Glauber dynamics of the Ising antiferromagnet in a field on the two-leg ladder

Every site of the two-leg ladder (each site has 2 leg bonds and 1 rung bond) has a spin + or −. A configuration's weight has a factor 2/5 per bond with equal spins and 3 per +. At rate 1 each site is redrawn given the rest. Bound the generator's least nonzero decay rate Δ, for all large periodic systems whose length is a multiple of 6 cells.

All bounds and ranges are rounded outwards (lower limits down, upper ones up). The percentage width comes from the printed bounds.

Dobrushin's bound. A one-site difference between two coupled copies heals at rate 1. It spreads to a neighbour no faster than its influence, the total variation by which it changes that neighbour's law. So Δ ≥ 1 − Σ influence. Throughout, outside neighbours are treated as independent, even if shared or adjacent, which only adds cases. A site's law, as one neighbour (the partner) changes, with one row for each value of its odds:
other neighbours | odds +:− without the partner | P(+) if the partner is +, − | influence
leg bond:
leg +, rung + | 12:25 | 24/149, 6/11 | 630/1639
leg +, rung − | 3:1 | 6/11, 15/17 | 63/187
leg −, rung − | 75:4 | 15/17, 375/383 | 630/6511
rung bond:
leg ++ | 12:25 | 24/149, 6/11 | 630/1639
leg +− | 3:1 | 6/11, 15/17 | 63/187
leg −− | 75:4 | 15/17, 375/383 | 630/6511
With the largest influences rounded up, 1 − (2·0.3844 + 1·0.3844) is about −0.15, so it fails.

Pairs. Minus the generator is a sum H of projectors hₓ = 1 − (conditional average over site x), which commute unless adjacent, so H² ≥ H + Σ{h,h′} over bonds. Also {h,h′} ≥ −c(h + h′), with c the two sites' maximal correlation given the rest. The largest distinct values:
bond | their odds without each other | joint weights | c²
leg | 12:25, 12:25 | [[144,750], [750,625]] | 472500²/(894·1375·894·1375) = 0.1477
rung | 12:25, 12:25 | [[144,750], [750,625]] | 472500²/(894·1375·894·1375) = 0.1477
So the largest c on each bond equals the largest influence, and this gains nothing on Dobrushin.

Clusters. A semidefinite program shares the products in H² among the bonds and the connected sets of k sites, so that each set's Σb{h,h′} + Σah is ≥ 0 for every boundary. Then Δ ≥ 1 − Σa, summed over the sets that contain a site.
k | shapes | boundary cases | Δ ≥ (each a constant) | Δ ≥ (each a depends on the neighbours) | unknowns in the latter | seconds
2 | 2 | 12 | fails (≈ −0.15) | fails (≈ −0.019) | 12 | 0.01
3 | 2 | 42 | fails (≈ −0.11) | 0.0203 | 49 | 0.06
4 | 5 | 115 | fails (≈ −0.0030) | 0.0570 | 115 | 0.8
5 | 6 | 318 | 0.0387 | 0.0714 | 248 | 17
Without the positive products of non-neighbours, k = 5 gives 0.0337.

Upper bound. Δ ≤ ⟨H²⟩/⟨H⟩ for any test function. Take Σεₓuₓ, with u = 1, −1 on +, − and ε alternating in sign. With dₓ = hₓuₓ, the ratio is 1 + 2Σ_bonds Re(ε*ε′)⟨dd′⟩/Σ_sites |ε|²⟨d²⟩. Each average lies between its extremes over all boundary conditions of a surrounding patch:
patch | ⟨d²⟩ | ⟨dd′⟩ leg | ⟨dd′⟩ rung | Δ ≤
6 sites (0.01 s) | 0.362 to 0.635 | 0.119 to 0.255 | 0.13 to 0.219 | 0.421
10 sites (0.02 s) | 0.452 to 0.607 | 0.126 to 0.191 | 0.146 to 0.166 | 0.345
14 sites (0.03 s) | 0.501 to 0.586 | 0.138 to 0.177 | 0.154 to 0.16 | 0.267
20 sites (0.6 s) | 0.53 to 0.57 | 0.146 to 0.16 | 0.1564 to 0.1574 | 0.214
Per cell, the last is 1 + (−4·0.146 − 2·0.1564)/(2·0.57). So 0.0714 ≤ Δ ≤ 0.214, a width of 67% of the upper bound.